Driven Jaynes–Cummings model: sixth level of a sector

A doublet (σz = ±1, σ₊ = σ₋† = |↑⟩⟨↓|) couples to an untruncated oscillator a. In units of a's quantum,
H = a†a + 0.25σz + 0.6(aσ₊ + a†σ₋) + 1.5(σ₊ + σ₋).
Enclose the sixth-lowest eigenvalue E among the states that H connects to |0,↓⟩ (no quanta).

Bounds are rounded outwards (lower ones down, upper ones up). Gaps come from the printed numbers.

aσ₊ annihilates |0,↓⟩, and σ₊ and a†σ₋ alternately generate |0,↓⟩, |0,↑⟩, |1,↓⟩, |1,↑⟩, |2,↓⟩, …. In this chain d(n) = ⟨n|H|n⟩ and β(n) = ⟨n−1|H|n⟩², counting sites from 0.
|j,↓⟩: d(2j) = j − 0.25, β(2j) = 0.36j.
|j,↑⟩: d(2j+1) = j + 0.25, β(2j+1) = 2.25.
Thus d = −0.25, 0.25, 0.75, 1.25, 1.75, 2.25, 2.75, 3.25, … and β = 0, 2.25, 0.36, 2.25, 0.72, 2.25, 1.08, 2.25, ….

For any weight q > 0, a link can lower the energy by at most qψ(n)² + (β/q)ψ(n−1)², by a completed square. So H ≥ diag R, with R(n) = d(n) − q(n) − β(n+1)/q(n+1) and q(0) = 0. For the tail, q(2j) = 0.4j and q(2j+1) = 2 give
R(2j) = j − 0.25 − 0.4j − 1.125 = 0.6j − 1.375,
R(2j+1) = j + 0.25 − 2 − 0.9 = j − 2.65.
Beyond site 15, R(n) ≥ R(16) = 3.425 ≥ x = 2.071, so there the pivots of H − x, eliminated inwards by p(n) = d(n) − x − β(n+1)/p(n+1), are at least q(n). From q(16) = 3.2, rounding down:
p(15): 5.179 − 2.88/3.2 → 4.279
p(14): 4.679 − 2.25/4.279 → 4.153
p(13): 4.179 − 2.52/4.153 → 3.572
p(12): 3.679 − 2.25/3.572 → 3.049
p(11): 3.179 − 2.16/3.049 → 2.47
p(10): 2.679 − 2.25/2.47 → 1.768
p(9): 2.179 − 1.8/1.768 → 1.16
p(8): 1.679 − 2.25/1.16 → −0.261
p(7): 1.179 + 1.44/0.261 → 6.696
p(6): 0.679 − 2.25/6.696 → 0.342
p(5): 0.179 − 1.08/0.342 → −2.979
p(4): −0.321 + 2.25/2.979 → 0.434
p(3): −0.821 − 0.72/0.434 → −2.48
p(2): −1.321 + 2.25/2.48 → −0.414
p(1): −1.821 + 0.36/0.414 → −0.952
p(0): −2.321 + 2.25/0.952 → 0.042
With five negative pivots, Sylvester's law of inertia allows at most five levels below x, so E ≥ 2.071.

Cutting the chain after site 15 can only raise each level (Ritz). At x = 2.073, rounding up:
p(15): 5.177 → 5.177
p(14): 4.677 − 2.25/5.177 → 4.243
p(13): 4.177 − 2.52/4.243 → 3.584
p(12): 3.677 − 2.25/3.584 → 3.05
p(11): 3.177 − 2.16/3.05 → 2.469
p(10): 2.677 − 2.25/2.469 → 1.766
p(9): 2.177 − 1.8/1.766 → 1.158
p(8): 1.677 − 2.25/1.158 → −0.266
p(7): 1.177 + 1.44/0.266 → 6.591
p(6): 0.677 − 2.25/6.591 → 0.336
p(5): 0.177 − 1.08/0.336 → −3.037
p(4): −0.323 + 2.25/3.037 → 0.418
p(3): −0.823 − 0.72/0.418 → −2.545
p(2): −1.323 + 2.25/2.545 → −0.438
p(1): −1.823 + 0.36/0.438 → −1.001
p(0): −2.323 + 2.25/1.001 → −0.075
Six are negative, so E < 2.073.

Likewise, with more digits and enough sites to converge, for levels 1 to 7:
level | uncoupled | lower | upper
1 | −0.25 | −1.6247 | −1.6246
2 | 0.25 | −0.6885 | −0.6884
3 | 0.75 | 0.2408 | 0.2409
4 | 1.25 | 1.1468 | 1.1469
5 | 1.75 | 1.5270 | 1.5271
6 | 2.25 | 2.0719 | 2.0720
7 | 2.75 | 2.5971 | 2.5972
Levels 4 and 5 stay at least 0.380 apart.

Levels 5 to 7 have the mean spacing D ≈ 0.535. Each row is a separate certificate, whose pivots keep more digits than the worked ones.
last site kept | lower (pivots) | upper (chain cut there) | gap/D | time
5 | 0.35 (tail) | 3.72 | 6.3 | 2 ms
7 | 1.02 (tail) | 2.62 | 3.0 | 2 ms
9 | 1.62 (tail) | 2.34 | 1.3 | 3 ms
12 | 2.063 | 2.079 | 0.030 | 4 ms
15 | 2.071935 | 2.071966 | 5.8e-5 | 4 ms
18 | 2.071948830 | 2.071948856 | 4.9e-8 | 3 ms
(tail): set by the least R further out.

The uncertified eigenvector's largest weights are 27% on |4,↑⟩, 16% on |4,↓⟩ and 16% on |5,↓⟩, with ⟨a†a⟩ ≈ 3.60 and ⟨σz⟩ ≈ −0.211.